Two-dimensional H in an anisotropic trap, odd in x: a short moment bootstrap, with its complete proof

An electron moves in the xz plane at distance r from a charge 1 fixed at the origin, and at distance ρ from the z axis. A harmonic trap centred on the origin has frequency 1 along z and 0.3 across. E is the lowest level that is odd in x. In atomic units
  H = −∇²/2 + V, with V = −1/r + 9ρ²/200 + z²/2.
A large variational calculation gives a computed E, which guides the searches but is not used in the proofs. The task is to bound E from both sides without a basis set, by a proof that can be checked by hand.

The configurations are 0 ≤ ρ ≤ r, and V = −1/r + r²/2 − 91ρ²/200. The lowest state is unique and has no nodes beyond those that its symmetry forces, so it is χ times a function of r and ρ², where χ = x. As ∇²χ = 0, ∇²(χf) = χΔf, where Δf = ∇²f + 2∇χ·∇f/χ. Then, off the axis,
  |∇r|² = 1, |∇ρ|² = 1, ∇r·∇ρ = ρ/r, Δr = 3/r, Δρ = 2/ρ.

Let ψ be the lowest state, ⟨X⟩ the mean of X with weight |ψ|², and g = ∇ ln(ψ/χ). For any function f, ⟨f(H − E)⟩ = 0, which after integrating by parts reads
  ⟨f|g|²/2 + f(V − E) − Δf/4⟩ = 0.
For any vector field Y, integrating by parts gives
  ⟨Y·g + div Y/2⟩ = 0,
where div includes the weight |χ|², so that div(h∇v) = ∇h·∇v + hΔv. Here Y and ∇f must stay bounded near the charges, have no jumps, and grow at most like a power, so that no boundary term is left. The bootstrap keeps a few of these identities, forgets that they come from a wave function, and allows any probability distribution of the configuration and of g that satisfies them. The bound is the lowest energy of any allowed distribution. An identity that this distribution already satisfies can't improve it alone. One that it violates may not either, if other distributions tie with it. To prove a bound, add the identities with multipliers, so that f and Y become sums, and κ multiplies the virial theorem, ⟨|g|²/2 − V′/2⟩ = 0, where V′ is the derivative of V with respect to a dilation, which multiplies each term by its degree in length. Completing the square in g gives
  ⟨f(V − E) − κV′/2 − Δf/4 + div Y/2 − |Y|²/(2(f + κ))⟩ ≤ 0, provided that f ≥ 0 and f + κ ≥ 0.
So if the function in these brackets is nowhere negative with E₀ in place of E, then (E − E₀)⟨f⟩ ≥ 0, and E ≥ E₀. “Proved” means that this was verified rigorously for all configurations by Bernstein subdivision. Proved bounds are rounded outwards. Limits are for ε → 0⁺, and a vanishing probability can still add to a mean that is large there. The distributions are rounded, so they meet even the kept identities only to within about 3% of their terms.

Each round scans a list of 11 simple identities for single additions, taking each f with its matching Y. It also looks for groups, by adding all the identities up to some degree and, if they gain, dropping the least useful in turn. It sets aside additions that gain too little, are numerically doubtful, or would bring more than 6 new identities or 10 in all. Of the rest it keeps the one with the largest estimate of ln(old gap/new gap)/(n + 1), even if another has a better bound. Here n is the number of identities added, and the gap is to the computed E. Any other additions shown are picked afterwards, and only if their bounds are worse and don't nearly tie. The tests on the distributions also come afterwards, and play no part in the choice.

Start with (1) and (2):
  (1) f = 1: ⟨|g|²⟩/2 − ⟨1/r⟩ + ⟨r²⟩/2 − 91⟨ρ²⟩/200 − E = 0.
  (2) Y = ∇r: ⟨∇r·g⟩ + 3⟨1/r⟩/2 = 0.
With f = 1 and Y = 0.9∇r, E ≥ −0.08 is proved.
The allowed distribution with the lowest energy is about this one (computed), which no wave function has:
  probability 1 at r = 1.62, ρ = 1.62 (perpendicular to the axis), with g = −0.9∇r

Round 1. Some of the candidate identities, tested on this distribution with E = −0.08:
  (3) Y = ρ∇ρ: ⟨ρ∇ρ·g⟩ + 3/2 = 0.
    Here the left side is −1.46 + 1.50 ≈ 0.04.
  (4) Y = r∇r: ⟨r∇r·g⟩ + 2 = 0.
    Here the left side is −1.46 + 2.00 ≈ 0.54.
  (5) f = r: ⟨r|g|²⟩/2 − 3⟨1/r⟩/4 − 1 + ⟨r³⟩/2 − 91⟨rρ²⟩/200 − E⟨r⟩ = 0.
    Here the left side is 0.66 − 0.46 − 1.00 + 2.13 − 1.93 + 0.13 ≈ −0.47.
  (6) The virial theorem, from ⟨[H, G]⟩ = 0 for the generator G of dilations: ⟨|g|²⟩/2 − ⟨1/r⟩/2 − ⟨r²⟩/2 + 91⟨ρ²⟩/200 = 0.
    Here the left side is 0.41 − 0.31 − 1.31 + 1.19 ≈ −0.02.
Adding identities to those kept so far would give (computed):
  (3): no gain (meaning under about 1% of what is left to gain)
  (3) and (4): E ≥ 0.23
  (4) and (5): E ≥ 0.01
  (6): no gain
  (4): E ≥ 0.01
Keep (3) and (4). The optimum is near f = 1 and Y = (0.677 + 0.658r)∇r − 0.465ρ∇ρ. To more digits, its bound is 0.234.
The search goes on, and adds identities in two more rounds. A short proof is then sought for each round in turn, from the last back, and this is the latest round that gives one. The best bound proved along the way, by Bernstein subdivision, is E ≥ 0.3007, with f = 1 + 0.56r + 0.007r², Y = (1.0708 + 0.776r + 0.62r²)∇r + (−0.2442ρ − 0.482rρ)∇ρ and κ = 0.3.

For a short proof, settle for E₀ = 0.23. Try larger and larger scales for the multipliers, rounding them to whole numbers one at a time and optimizing the rest again. The shortest proof found has f = 15 and Y = (10 + 10r)∇r − 7ρ∇ρ. Then
  Δf = 0
  div Y = 30/r + 19
  |Y|² = (10 + 10r)² − 14ρ²(10 + 10r)/r + 49ρ²
  U = f(V − E₀) − Δf/4 + div Y/2 = 6.05 + 7.5r² − 6.825ρ²
No term of f is negative, so it remains to show that 2fU ≥ |Y|². Multiply by D = 20r, which is positive:
  2DU = 242r + 300r³ − 273rρ²
  D|Y|² = 2000r + 4000r² − 2800ρ² + 2000r³ − 1820rρ²
  N = D(2fU − |Y|²) = 1630r − 4000r² + 2800ρ² + 2500r³ − 2275rρ²
Put ρ = rv, with r ≥ 0 and 0 ≤ v ≤ 1. Then
  N = 5rN₁
  N₁ = 326 − 800r + 500r² + 560rv² − 455r²v²
    Its terms come closest to cancelling near r = 2.7, v² = 1, so try simple squares, including some that are small there, and choose among them by linear programming:
    = 20(1 − v²)(4 − 5r)² + 7v²(5 − 2r)² + 50v²(3 − r)²/3 + 5(1 − v²) + 1 + r²v²/3
In the final forms, every term is a product of squares and of factors that are nonnegative in the allowed ranges, so N ≥ 0 everywhere, and E ≥ 0.23.

For an upper bound, try ψ = χP exp(−S), with S = αr and P a polynomial. With the parameters optimized (computed), a constant polynomial gives 0.4465. Add up to three more terms, one at a time, for as long as each closes at least 5% of the gap to the computed E and leaves the working short.
For the first of them, eight candidates are tried. The best, and a few of those that do clearly worse, would give:
  ρ⁴: 0.4460
  r² − ρ²: 0.3697
  rρ²: 0.3898
  ρ²: 0.3548
  r³: 0.4178
Keep ρ².
The other seven are tried for the next term, and are listed in the same way:
  r² − ρ²: 0.3447
  r: 0.3339
  rρ²: 0.3388
  ρ⁴: 0.3537
Keep r.
The other six are tried for the next term, and are listed in the same way:
  r³: 0.3192
  r⁴: 0.3224
  rρ²: 0.3221
Keep r³.

Take S = 7r/4 and P = 6 + 6ρ² + 6r − r³. By the variational principle E ≤ ⟨WP² + |∇P|²/2⟩/⟨P²⟩, where ⟨X⟩ is now the mean of X with weight |χ|² exp(−2S). Here
  W = V + ΔS/2 − |∇S|²/2 = 13/(8r) − 49/32 + r²/2 − 91ρ²/200
  P² = 36 + 72r + 36r² + 72ρ² − 12r³ + 72rρ² − 12r⁴ + 36ρ⁴ − 12r³ρ² + r⁶
  |∇P|²/2 = 18 + 72ρ²/r − 18r² + 72ρ² − 36rρ² + 9r⁴/2
Averaged over directions with weight |χ|², ρ² → 3r²/4, ρ⁴ → 5r⁴/8 and ρ⁶ → 35r⁶/64. The radial integral has the weight r³, with r from 0 to ∞. Every integrand is then a polynomial times an exponential, and ∫rⁿ exp(−kr) = n!/kⁿ⁺¹.
With the exact means, ⟨P²⟩ ≈ 359.300 and ⟨WP² + |∇P|²/2⟩ ≈ 114.795, which proves E ≤ 0.3195.

Together, 0.23 ≤ E ≤ 0.3195, a window of 0.0895.